Concavity in a coupling for hard-core bosons on a graph of six sites and six bonds

The bonds ⟨ij⟩ are 1–2, 2–3, 2–4, 3–5, 4–5, 4–6. N bosons, at most one to a site, have H = Σ [V nᵢnⱼ − t(bᵢ†bⱼ + bⱼ†bᵢ)]. Bound the lowest eigenvalue E(V) over the whole range given, and at its midpoint the ground-state mean O of dH/dV, which is Σ nᵢnⱼ.
  (a) N = 2; t = 2; 0 ≤ V ≤ 2
  (b) N = 2; t = 2 on 2–4, 3 on 2–3, 4–5 and 1 elsewhere; 2 ≤ V ≤ 4
  (c) N = 2; t = 1 on 1–2, 3–5, 4–6 and 2 elsewhere; 1 ≤ V ≤ 5

Bounds are rounded outwards (lower ones down, upper ones up). Percentages come from the rounded numbers as printed.

(a) No off-diagonal element is positive, so by Perron–Frobenius some ground state is nonnegative and has every symmetry. Up to the site permutation (1 6)(2 4)(3 5), the amplitudes (with their weights) are ψ₁ on 110000 (2), ψ₂ on 101000 (2), ψ₃ on 100100 (2), ψ₄ on 100010 (2), ψ₅ on 100001 (1), ψ₆ on 011000 (2), ψ₇ on 010100 (1), ψ₈ on 010010 (2), ψ₉ on 001010 (1). The weight w counts the configurations that share an amplitude. H is symmetric for the squared norm Σ wψ², and ⟨H⟩ = Σ wψ(Hψ)/Σ wψ². On the amplitudes, H acts as
  (Hψ)₁ = Vψ₁ − 2ψ₂ − 2ψ₃
  (Hψ)₂ = −2ψ₁ − 2ψ₄ − 2ψ₆
  (Hψ)₃ = −2ψ₁ − 2ψ₄ − 2ψ₅ − 2ψ₇
  (Hψ)₄ = −2ψ₂ − 2ψ₃ − 2ψ₈
  (Hψ)₅ = −4ψ₃
  (Hψ)₆ = −2ψ₂ + Vψ₆ − 4ψ₈
  (Hψ)₇ = −4ψ₃ + Vψ₇ − 4ψ₈
  (Hψ)₈ = −2ψ₄ − 4ψ₆ − 2ψ₇ − 2ψ₉
  (Hψ)₉ = −4ψ₈ + Vψ₉

For any positive ψ, the lowest level is a weighted average of the entry-by-entry ratios Hψ/ψ, as the overlap of ψ with that nonnegative ground state shows. So the least ratio is a lower bound (Barta). Barta's bound at the two ends:
  at V = 0, ψ = (19, 27, 37, 35, 22, 41, 54, 58, 33) gives Hψ = (−128, −190, −260, −244, −148, −286, −380, −408, −232) and E ≥ −190/27 ≥ −7.04
  at V = 2, ψ = (15, 25, 36, 35, 23, 30, 41, 50, 24) gives Hψ = (−92, −160, −228, −222, −144, −190, −262, −320, −152) and E ≥ −32/5 = −6.4
A minimum of linear functions is concave, so in between E lies above the chord through these bounds: E ≥ −7.04 + 0.32V.

The trial state (4, 7, 9, 9, 6, 9, 12, 14, 7) gives
  E ≤ [−256 − 616 − 1116 − 1080 − 216 − 1260 − 1104 − 2576 − 392 + (32 + 162 + 144 + 49)V]/(32 + 98 + 162 + 162 + 36 + 162 + 144 + 392 + 49) = (−8616 + 387V)/1237,
so −6.720 ≤ E(1) ≤ −6.65. The midpoint's ground state is a trial state at both ends, so E(midpoint ± s) ≤ E(midpoint) ± sO. Thus (−6.4 + 6.65) ≤ O ≤ (−6.65 + 7.04), or 0.250 ≤ O ≤ 0.390. Numerically (uncertified) E(1) ≈ −6.657 and O ≈ 0.321, so the range is 44% of |O|.

(b) Now
  (Hψ)₁ = Vψ₁ − 3ψ₂ − 2ψ₃
  (Hψ)₂ = −3ψ₁ − ψ₄ − ψ₆
  (Hψ)₃ = −2ψ₁ − 3ψ₄ − ψ₅ − ψ₇
  (Hψ)₄ = −ψ₂ − 3ψ₃ − ψ₈
  (Hψ)₅ = −2ψ₃
  (Hψ)₆ = −ψ₂ + Vψ₆ − 3ψ₈
  (Hψ)₇ = −2ψ₃ + Vψ₇ − 6ψ₈
  (Hψ)₈ = −ψ₄ − 3ψ₆ − 3ψ₇ − 3ψ₉
  (Hψ)₉ = −6ψ₈ + Vψ₉

Barta's bound at the two ends:
  at V = 2, ψ = (11, 13, 24, 23, 8, 23, 49, 59, 43) gives Hψ = (−65, −79, −148, −144, −48, −144, −304, −368, −268) and E ≥ −144/23 ≥ −6.27
  at V = 4, ψ = (10, 14, 27, 27, 10, 19, 40, 55, 35) gives Hψ = (−56, −76, −151, −150, −54, −103, −224, −309, −190) and E ≥ −309/55 ≥ −5.62
The chord gives E ≥ −6.92 + 0.325V.

The trial state (2, 3, 6, 6, 2, 5, 11, 14, 9) gives
  E ≤ [−84 − 102 − 420 − 420 − 24 − 450 − 1056 − 2268 − 756 + (8 + 50 + 121 + 81)V]/(8 + 18 + 72 + 72 + 4 + 50 + 121 + 392 + 81) = (−5580 + 260V)/818,
so −5.945 ≤ E(3) ≤ −5.86. The ends then give (−5.62 + 5.86) ≤ O ≤ (−5.86 + 6.27), or 0.240 ≤ O ≤ 0.410. Numerically E(3) ≈ −5.874 and O ≈ 0.324, so the range is 52% of |O|.

(c) Now
  (Hψ)₁ = Vψ₁ − 2ψ₂ − 2ψ₃
  (Hψ)₂ = −2ψ₁ − ψ₄ − ψ₆
  (Hψ)₃ = −2ψ₁ − 2ψ₄ − ψ₅ − ψ₇
  (Hψ)₄ = −ψ₂ − 2ψ₃ − ψ₈
  (Hψ)₅ = −2ψ₃
  (Hψ)₆ = −ψ₂ + Vψ₆ − 3ψ₈
  (Hψ)₇ = −2ψ₃ + Vψ₇ − 4ψ₈
  (Hψ)₈ = −ψ₄ − 3ψ₆ − 2ψ₇ − 2ψ₉
  (Hψ)₉ = −4ψ₈ + Vψ₉

Barta's bound at the two ends:
  at V = 1, ψ = (14, 16, 26, 24, 11, 29, 44, 53, 35) gives Hψ = (−70, −81, −131, −121, −52, −146, −220, −269, −177) and E ≥ −269/53 ≥ −5.08
  at V = 5, ψ = (12, 19, 35, 34, 18, 18, 29, 47, 21) gives Hψ = (−48, −76, −139, −136, −70, −70, −113, −188, −83) and E ≥ −4
The chord gives E ≥ −5.35 + 0.27V.

The trial state (2, 3, 5, 5, 2, 4, 6, 9, 5) gives
  E ≤ [−64 − 78 − 220 − 220 − 20 − 240 − 276 − 702 − 180 + (8 + 32 + 36 + 25)V]/(8 + 18 + 50 + 50 + 4 + 32 + 36 + 162 + 25) = (−2000 + 101V)/385,
so −4.540 ≤ E(3) ≤ −4.4. The ends then give (−4 + 4.4)/2 ≤ O ≤ (−4.4 + 5.08)/2, or 0.200 ≤ O ≤ 0.340. Numerically E(3) ≈ −4.412 and O ≈ 0.263, so the range is 53% of |O|.